Hydrogen in a hard sphere with an electric field

In atomic units and without spin, H = ½p² − 1/r + 20z in the continuum ball r < 1, with ψ = 0 at its wall. Enclose E, the lowest level with L_z = 0. Levels are counted within that sector.

Bounds are rounded outwards (lower ones and floors down, upper ones up). Gaps come from the printed numbers.

Split off U = 20z, which is at least −20 in the ball. The rest separates, and local energies bound its first levels:
level | orbital | at least | with U = −20
1 | 1s | 2.37 | −17.63
2 | 2p | 8.22 | −11.78
3 | 3d | 14.96 | −5.04
4 | 2s | 16.57 | −3.43
5 | 4f | 22.89 | 2.89
6 | 3p | 27.47 | 7.47
7 | 5g | 32.03 | 12.03

Try f = (1 − r)Y(0, 0), where Y(ℓ, m) are normalized spherical harmonics with Condon–Shortley signs.
  zY(0, 0) = r[(√3/3)Y(1, 0)], and ⟨r⟩ = 1/2.
With ⟨½p²⟩ = 5 and ⟨1/r⟩ = 5/2, E ≤ 5 − 2.5 ≤ 2.50, and the variance is 41.84. Temple's bound E ≥ ⟨H⟩ − variance/(ρ − ⟨H⟩) needs a floor ρ under level 2 but above ⟨H⟩, and −11.78 is too low.

To raise it, replace U by sU − 20(1 − s), so that every level rises with s. A floor ρ for one level then stays valid at larger s. There, each negative root of (H − ρ)v = μ(H − ρ)²v in a basis gives a floor ρ + 1/μ for one of the levels below (Lehmann). With 105 polynomials, and each s chosen beforehand from their Ritz values:
s | floor used | new floors, from level 1 | seconds, given the matrices
0.2 | 12.03 for level 7 | −13.86, −7.85, −1.06, 0.53, 6.89, 11.45 | 0.006
0.4 | 11.45 for level 6 | −10.52, −4.06, 2.82, 4.46, 10.87 | 0.008
0.7 | 10.87 for level 5 | −6.16, 1.33, 8.29, 10.39 | 0.007
0.8 | 10.39 for level 4 | −4.85, 3.05, 10.00 | 0.006
1 | 10.00 for level 3 | −2.39, 6.38 | 0.007
With ρ = 6.38 as the floor for level 2, the single function f gives about 2.500 − 41.84/3.88, so E ≥ −9. Three orthogonal functions, each normalized, do better:
function | row of H | row of H² | coefficient
(1 − r)Y(0, 0) | 2.50, 1.32, 6.17 | 48.10, 64.88, 75.61 | 15
(1 − r)(r − 1/2)Y(0, 0) | 1.32, 17.50, 4.08 | 64.88, 492.44, 134.72 | −1
r(1 − r)Y(1, 0) | 6.17, 4.08, 8.75 | 75.61, 134.72, 208.50 | −5
That mixture has ⟨H⟩ ≈ −125.55/251 ≈ −0.50, ⟨H²⟩ ≈ 4586.74/251 ≈ 18.27 and variance 18.0, so −3.2 ≤ E ≤ −0.5.

Lehmann's lower bound is Temple's for the best mixture. Here it and Ritz's upper bound use polynomials in r, x, y and z that vanish at the wall, and Δ ≈ 8.77 is the distance to level 2.
degree | functions | Lehmann from 6.38 | Ritz | gap/Δ | seconds, given the matrices
1 | 1 | −9 | 3 | 1.4 | 0.003
2 | 3 | −3.1 | −1.3 | 0.21 | 0.006
3 | 6 | −2.49 | −2.16 | 0.038 | 0.004
4 | 10 | −2.395 | −2.357 | 0.0043 | 0.003
5 | 15 | −2.3883 | −2.3851 | 3.6e-4 | 0.003
7 | 28 | −2.387184 | −2.387162 | 2.5e-6 | 0.004
9 | 45 | −2.38717061 | −2.38717027 | 3.9e-8 | 0.005
The first floor, −11.78, is below E itself.

The best function has ⟨z⟩ ≈ −0.409 (f has 0), and its largest weights are 0.5634 on Y(0, 0), 0.3666 on Y(1, 0), 0.0644 on Y(2, 0), 0.0053 on Y(3, 0) and 2.4e-4 on Y(4, 0) (uncertified).

Scaling the applied field:
factor | steps in s | level 2's floor before | after | lower | upper
0.1 | 1 | 6.22 | 8.20 | 2.3165 | 2.3166
0.3 | 1 | 2.22 | 8.06 | 1.8677 | 1.8678
0.7 | 3 | −5.78 | 6.72 | −0.1570 | −0.1569
1 | 5 | −11.78 | 6.38 | −2.3872 | −2.3871
1.3 | 6 | −17.78 | 5.08 | −5.0236 | −5.0235